Bounds on the spin states of a dimer of edge-sharing t₂g ions with 10 electrons

The cluster has six orbitals and 10 electrons, with model parameters in eV:
- ion A: orbitals xz, yz and xy at ε = 0, with xz and yz raised by 0.5; U = 2.5, J = 0.5
- ion B: orbitals xz, yz and xy at ε = −0.5, with xz and yz raised by 0.5; U = 2.5, J = 0.5
Each atom has Σ εᵢnᵢ + U Σ nᵢ↑nᵢ↓, plus Kanamori's (U − 5J/2)nᵢnⱼ − 2J Sᵢ·Sⱼ + J(c†ᵢ↑c†ᵢ↓cⱼ↓cⱼ↑ + h.c.) for each pair of its orbitals. The hopping −t Σσ (c†ᵢσ cⱼσ + h.c.) has t = 0.4 for A(xy)–B(xy); t = −0.2 for A(xz)–B(yz) and A(yz)–B(xz).

E(S) is this finite model's lowest energy with total spin S, measured from 30.5 eV, the rounded minimum without hopping. Which spin is lowest, and how much of the Hilbert space does a proof need?

Bounds are rounded outwards (lower ones down, upper ones up, after a tiny safety margin that can shift even round values). Unless stated otherwise, differences and percentages come from the printed numbers, and those marked ≤ are rounded up.

Write n(s) for an atom with n electrons and spin s. The atomic multiplets used below are
- A: 4(1) at 9.5; 4(0) at 10.5; 5(1/2) at 16.5; 6(0) at 24.5
- B: 4(1) at 7.5; 4(0) at 8.5; 5(1/2) at 14; 6(0) at 21.5

Sort the states of spin S into classes by the multiplet on each atom. If a state's parts have lengths xₖ, then ⟨H⟩ ≥ Σ fₖxₖ² − 2Σ τₖₗxₖxₗ, where fₖ is class k's atomic energy and τₖₗ, for l < k, is the norm of the hopping between two classes. So this comparison matrix's lowest eigenvalue bounds E(S) from below. H also conserves the parity of the electron count in each of {A(xz), B(yz)}, {A(yz), B(xz)} and {A(xy), B(xy)}, so each parity sector can have its own matrix, and E(S) is at least the least of their bounds. Numerically a lowest state lies in (odd, odd, even) for S = 0 and 1. There the matrix has three classes for S = 0 and three classes for S = 1.

class | A B | f | τ to earlier rows, S = 0 | τ to earlier rows, S = 1 | x² at the bound, S = 1 | true weight
1 | 5(1/2) 5(1/2) | 0 | – | – | 0.828 | 0.828
2 | 4(1) 6(0) | 0.5 | no such state | 0.283 to 1 | 0.148 | 0.148
3 | 4(0) 6(0) | 1.5 | 0.283 to 1 | no such state | – | –
4 | 6(0) 4(1) | 1.5 | no such state | 0.283 to 1 | 0.024 | 0.024
5 | 6(0) 4(0) | 2.5 | 0.283 to 1 | no such state | – | –

With their entries unrounded, the matrices' lowest eigenvalues are at least −0.0816 and −0.1678. Next, keep all states below a cut in f. Alone they give an upper bound. Keeping their coupling to the rest, whose own block is replaced by floors from its comparison matrix, gives a lower bound. For S = 1 the cuts keep 9 and 15 of 15 states. The last row is a verified diagonalization, and the others took 0.07 s in all.

method | E(0) | E(1)
classes by charge alone | ≥ −0.294 | ≥ −0.346
classes by multiplet | ≥ −0.158 | ≥ −0.168
classes by multiplet and parity | ≥ −0.144 | ≥ −0.168
cut at 1 eV | [−0.144, 0.001] | [−0.168, −0.127]
cut at 3 eV | [−0.082, −0.081] | [−0.168, −0.167]
all states | [−0.0816, −0.0815] | [−0.1678, −0.1677]

For S = 1 the multiplet bound in the sector shown is tight to 10⁻⁶ eV before rounding. The ground state is a triplet, and the singlet is 86.1 to 86.3 meV higher. Given its upper bound, the rows down to classes by multiplet already exclude the other spin shown.

With every hopping scaled, the bound by multiplet and parity and a numerical eigenvector give these brackets.

factor | E(0) | E(1) | width/|E(1)|
0.25 | [−0.0090, −0.0053] | [−0.01306, −0.01305] | ≤0.08%
0.5 | [−0.036, −0.021] | [−0.04932, −0.04931] | ≤0.03%
1.5 | [−0.324, −0.174] | [−0.31881, −0.31880] | ≤0.01%
2 | [−0.573, −0.293] | [−0.48577, −0.48576] | ≤0.01%